Rydberg blockade on an 11-site fragment of the face-centred cubic lattice, at detuning Δ = 0.5

Among 11 atoms, the blockaded pairs are the path 7–8–…–11, 1–2, 1–7, 1–8, 2–3, 2–7, 2–8, 3–8, 3–9, 4–5, 4–9, 4–10, 5–6, 5–10, 5–11, 6–10, 6–11. No such pair may be doubly excited. In units of half the Rabi frequency, H = −Σ σˣᵢ − Δk on the allowed configurations, where k counts excited atoms and Δ = 0.5. Bound the lowest energy E₀.

Bounds, including those on Hψ/ψ, ⟨k⟩ and the cliques' levels, are rounded outwards (lower ones down, upper ones up). Widths come from the printed bounds.

Keeping the blockade only inside the cliques {1,2,7,8}, {3}, {4,9}, {5,6,10,11} enlarges the space, which can only lower the energy. Each clique is then a superatom whose drive grows as √size, with lowest level −(0.5 + √(0.25 + 4×4))/2 > −2.266, −(0.5 + √(0.25 + 4×2))/2 > −1.687 and −(0.5 + √(0.25 + 4×1))/2 > −1.281, so E₀ ≥ −2×2.266 − 1.687 − 1.281 = −7.5.

Off-diagonal elements are ≤ 0, so E₀ ≥ min Hψ/ψ for any ψ > 0 (Barta). The N(k) configurations with k excitations leave at most F(k) atoms free to be excited. Take ψ = 0.7ᵏ. Then Hψ/ψ (last column) is lowest for an excited set that leaves the most free:
k | N | such a set | its free atoms | F | −k/0.7 − 0.5k − 0.7F ≥
0 | 1 | {} | {1…11} | 11 | −7.7
1 | 11 | {1} | {3,4,5,6,9,10,11} | 7 | −6.83
2 | 35 | {1,3} | {4,5,6,10,11} | 5 | −7.36
3 | 29 | {1,3,4} | {6,11} | 2 | −7.19
4 | 4 | {1,3,4,6} | {} | 0 | −7.72
So this ψ gives E₀ ≥ −7.72. From above, ψ = 0.6ᵏ weights the rows by N×0.36ᵏ ≈ 1, 3.96, 4.54, 1.35, 0.0672. The unrounded weights give ⟨k⟩ ≥ 1.590, so E₀ ≤ −(0.5 + 2/0.6)⟨k⟩ ≤ −6.09.

Now let ψ be any function of k. Barta gives E₀ ≥ −7.25 if every ratio r(k) = ψ(k+1)/ψ(k) has F(k)r(k) ≤ 7.25 − 0.5k − k/r(k−1). Rounding each down:
  r(0) = 7.25/11 → 0.659
  r(1) = (7.25 − 0.5 − 1/0.659)/7 → 0.747
  r(2) = (7.25 − 1 − 2/0.747)/5 → 0.714
  r(3) = (7.25 − 1.5 − 3/0.714)/2 → 0.774
and finally 7.25 − 2 − 4/0.774 ≈ 0.082 ≥ 0. This is a tridiagonal eigenproblem with squared off-diagonals (k+1)F(k) = 11, 14, 15, 8. Rayleigh's upper bound replaces F(k) by its mean (k+1)N(k+1)/N(k), giving 11, 2²×35/11 ≈ 12.7, 3²×29/35 ≈ 7.46, 4²×4/29 ≈ 2.21.

Or each excited atom brings its own factor:
atoms | neighbours | factor | true occupation ≈
1, 6, 7, 11 | 1: {2,7,8} | 0.68 | 0.24
3, 4 | 3: {2,8,9} | 0.97 | 0.39
2, 5 | 2: {1,3,7,8} | 0.55 | 0.05
9 | 9: {3,4,8,10} | 0.55 | 0.08
8, 10 | 8: {1,2,3,7,9} | 0.33 | 0.03
Of the 80 configurations, none is worse than the first of these three:
  {8,10} excited, none free: −1 − 2/0.33 ≥ −7.061
  {4,6,8} excited, none free: −1.5 − 1/0.97 − 1/0.68 − 1/0.33 ≥ −7.032
  {1,3,4,6} excited, none free: −2 − 2/0.68 − 2/0.97 ≥ −7.004
So E₀ ≥ −7.061, against −7.72 with one factor.

Barta's and Rayleigh's bounds, each optimized separately, with parameters counted after symmetry and widths relative to the 4.3686 that driving provably gains below −2:
  ψ(k), from the two tridiagonal eigenvalues (4 parameters): [−7.2407, −6.1334], 25%
  a factor per excited atom (5 parameters): [−6.9855, −6.3483], 15%
  × a function of k (8 parameters): [−6.7382, −6.3562], 8.7%
  × a factor per free atom (12 parameters): [−6.3918, −6.3682], 0.54%
  × second-neighbour pair factors (14 parameters): [−6.3838, −6.3683], 0.35%
  eigenvector (all 80 configurations): [−6.3687, −6.3686]

Elsewhere ψ(k) gives [−2.31, −2.23] at Δ = −4, [−6.21, −5.35] at Δ = 0, [−11.22, −9.53] at Δ = 2 and [−80.40, −80.11] at Δ = 20. For large Δ the ends approach −4Δ − 8/Δ and −4Δ − 2.21/Δ.